Ground-state conditions on ⟨ZZ⟩ for the transverse-field Ising antiferromagnet on the triangle-decorated lonsdaleite lattice, J = (1, 1, 1, 1), h = 5

Spins 1/2 with Pauli matrices X, Y, Z sit on the infinite lonsdaleite lattice with an extra site joined to both ends of every bond. Its 3D cell has twelve sites (A1 to A4, B1 to B6, C1, C2), and A4(−1,0,0) is A4 shifted by (−1,0,0) cells. Each cell's 24 bonds form four symmetry classes:
class 1, J₁ = 1: A1–A4, A1–A4(−1,0,0), A1–A4(0,1,0), A2–A3, A2–A3(−1,0,0), A2–A3(0,1,0) (original bonds, making sheets)
class 2, J₂ = 1: A1–B1, A1–B2, A1–B5, A2–B3, A2–B4, A2–B6, A3–B3, A3–B4(0,−1,0), A3–B6(1,0,0), A4–B1(0,−1,0), A4–B2, A4–B5(1,0,0) (making sheets)
class 3, J₃ = 1: A1–A2, A3–A4(0,0,1) (original bonds, making dimers)
class 4, J₄ = 1: A1–C1, A2–C1, A3–C2, A4–C2(0,0,−1) (making three-site paths)
H = Σ J ZᵢZⱼ − h Σ Xᵢ counts each bond once, with h = 5. Bound z₃, the mean of ⟨ZZ⟩ over the class-3 bonds, from both sides, for every periodic state that has the least energy per site, e.

Bounds and ranges are rounded outwards (lower ends down, upper ends up), and a tiny safety margin can shift even round values. Widths and percentages come from the printed numbers.

Let z₁, z₂, z₃, z₄ be the means of ⟨ZZ⟩ over each class and x(A), x(B), x(C) those of ⟨X⟩ over each letter's sites. Then e = 0.5 z₁ + z₂ + (1/6)z₃ + (1/3)z₄ − (5/3)x(A) − 2.5 x(B) − (5/6)x(C). A ground state is stationary, ⟨[H, O]⟩ = 0 for any local O. It is also stable, ⟨P†[H, P]⟩ ≥ 0, as no local operator P can lower its energy (Bratteli–Kishimoto–Robinson). Both conditions are linear in the state, so they survive averaging over symmetries.

Call A1 site 0 and its neighbours A4, A4(−1,0,0), A4(0,1,0), B1, B2, B5, A2, C1 sites 1 to 8. Then
  [H, Z₀]/2i = 5Y₀
  [H, Y₀]/2i = −5Z₀ − X₀Z₁ − X₀Z₂ − X₀Z₃ − X₀Z₄ − X₀Z₅ − X₀Z₆ − X₀Z₇ − X₀Z₈
For P = aZ₀ + ibY₀, stability reads a²(5x(A)) + 2ab(5) + b²(5x(A) − 3z₁ − 3z₂ − z₃ − z₄) ≥ 0 for all real a and b. So x(A) > 0 and, since |⟨ZZ⟩| ≤ 1, the determinant gives 5x(A)² + 8x(A) ≥ 5. That alone proves x(A) ≥ 0.480.
Stationarity of Y₀Z₁, with equivalent strings merged, is
  −x(A) + 5⟨Y₀Y₁⟩ − 5z₁ − 2⟨X₀Z₁Z₂⟩ − 2⟨X₀Z₁Z₄⟩ − ⟨X₀Z₁Z₅⟩ − ⟨X₀Z₁Z₇⟩ − ⟨X₀Z₁Z₈⟩ = 0.

Any state bounds e from above. These repeat a unit along the given cell vectors, perhaps with commuting or disjoint gates on top, so that interval arithmetic can evaluate them on the infinite lattice.
optimized unit | repeated by | e ≤
twelve unentangled spins | (1,0,0) (0,1,0) (0,0,1) | −5 + 10⁻⁶
twelve spins with 24 commuting gates exp(−iθSᶻSᶻ), one a bond, in local axes | (1,0,0) (0,1,0) (0,0,1) | −5.0884
two 12-site clusters | (1,0,0) (0,1,0) (0,0,2) | −5.0550
one 12-site cluster joined by three 4-site gates | (1,0,0) (0,1,0) (0,0,1) | −5.0834

The matrix ⟨P†Q⟩ over any list of operators is positive semidefinite in every state. A ground state averaged over symmetries keeps its energy, so entries can be equated under translations and 24 point operations, and many vanish or coincide by spin symmetries and time reversal. Optimizing over the remaining entries, or moments, is a semidefinite program, whose dual certificate is verified in interval arithmetic. Lists are centred on A1, B1 and C1, with 1 included, and reach is the sum of an operator's sites' distances from the centre, in bonds. This positivity uses X, Y, Z to reach 2 (99+45+45); H's own bond strings to reach 4 (48+21+21); other Pauli strings on bonds to reach 2 (96+24+24). Stability uses X, Y, Z to reach 1 (27+9+9); bond strings to reach 1 (72+18+18). The equations come from those short products O of two listed operators whose commutator needs no new moment. Each row minimizes and maximizes z₃, and also e where no trial energy is assumed.
row | constraints | moments | equations | z₃ | width, of the possible 2 | e | seconds for z₃
1 | positivity, and e at most the unentangled state's | 1075 | 0 | −0.443 to 0.258 | 35% | ≥ −5.0924 | 3
2 | positivity, and e at most the best trial state's | 1075 | 0 | −0.168 to −0.023 | 7.3% | ≥ −5.0924 | 3
3 | positivity and stationarity, with no trial state | 1075 | 53 | −1.000 to 1.000 | 100% | −5.0924 to 5.1184 | 2
4 | row 3, and stability for P on one site | 1075 | 53 | −0.193 to −0.002 | 9.6% | −5.0924 to −5.0029 | 3
5 | row 3, and stability for sums of one-site operators | 1075 | 53 | −0.116 to −0.073 | 2.2% | −5.0924 to −5.0821 | 3
6 | row 5, with bond strings in those sums | 1279 | 86 | −0.099 to −0.082 | 0.85% | −5.0923 to −5.0905 | 15
7 | row 6 without stationarity | 1279 | 0 | −0.111 to −0.077 | 1.7% | −5.0924 to −5.0899 | 14
8 | row 6, and e at most the best trial state's | 1279 | 86 | −0.099 to −0.082 | 0.85% | ≥ −5.0923 | 11
9 | row 8 with longer lists | 3433 | 352 | −0.096 to −0.086* | 0.50% | ≥ −5.0923 | 64

A * marks a valid bound from a solve that stopped short. Row 9 takes H's own bond strings to reach 5 (120+57+57) for positivity and X, Y, Z to reach 2 (99+45+45) for stability. The trial energy alone (row 2) leaves a window of 0.145, stability and stationarity alone (row 6) leave 0.017, and together (row 8) they leave 0.017. With no wavefunction at all, the conditions prove e ≤ −5.0905, which beats every trial state here.

The rows' certificates aren't printed. Row 6 gives the best lower bound on e, and row 6 the best upper one. So −5.0923 ≤ e ≤ −5.0905.
The result is −0.096 ≤ z₃ ≤ −0.086, from row 9. The unentangled state has 0.000, which is ruled out, and the best trial state has −0.080, which is ruled out. Row 8 also bounds other symmetry-averaged means:
mean | proved range
z₁ | −0.098 to −0.084
z₂ | −0.089 to −0.086
z₄ | −0.089 to −0.085
ZZ on A1–B3 (2 steps apart) | 0.009 to 0.013
ZZ on A1–B1(0,−1,0) (2 steps apart) | 0.009 to 0.013
ZZ on A1–A2(0,0,−1) (3 steps apart) | −0.064 to 0.049

At other fields, row 6 needs no trial state to give:
h | z₃ | e | width of e's range, relative to its lower end
2 | −0.593 to 0.004 | −2.2272 to −2.1829 | 2.0%
3 | −0.264 to −0.097 | −3.1497 to −3.1377 | 0.38%
4 | −0.136 to −0.093 | −4.1139 to −4.1100 | 0.095%
6 | −0.080 to −0.072 | −6.0777 to −6.0766 | 0.018%
7 | −0.068 to −0.063 | −7.0672 to −7.0666 | 0.0085%
9 | −0.053 to −0.051 | −9.0529 to −9.0526 | 0.0033%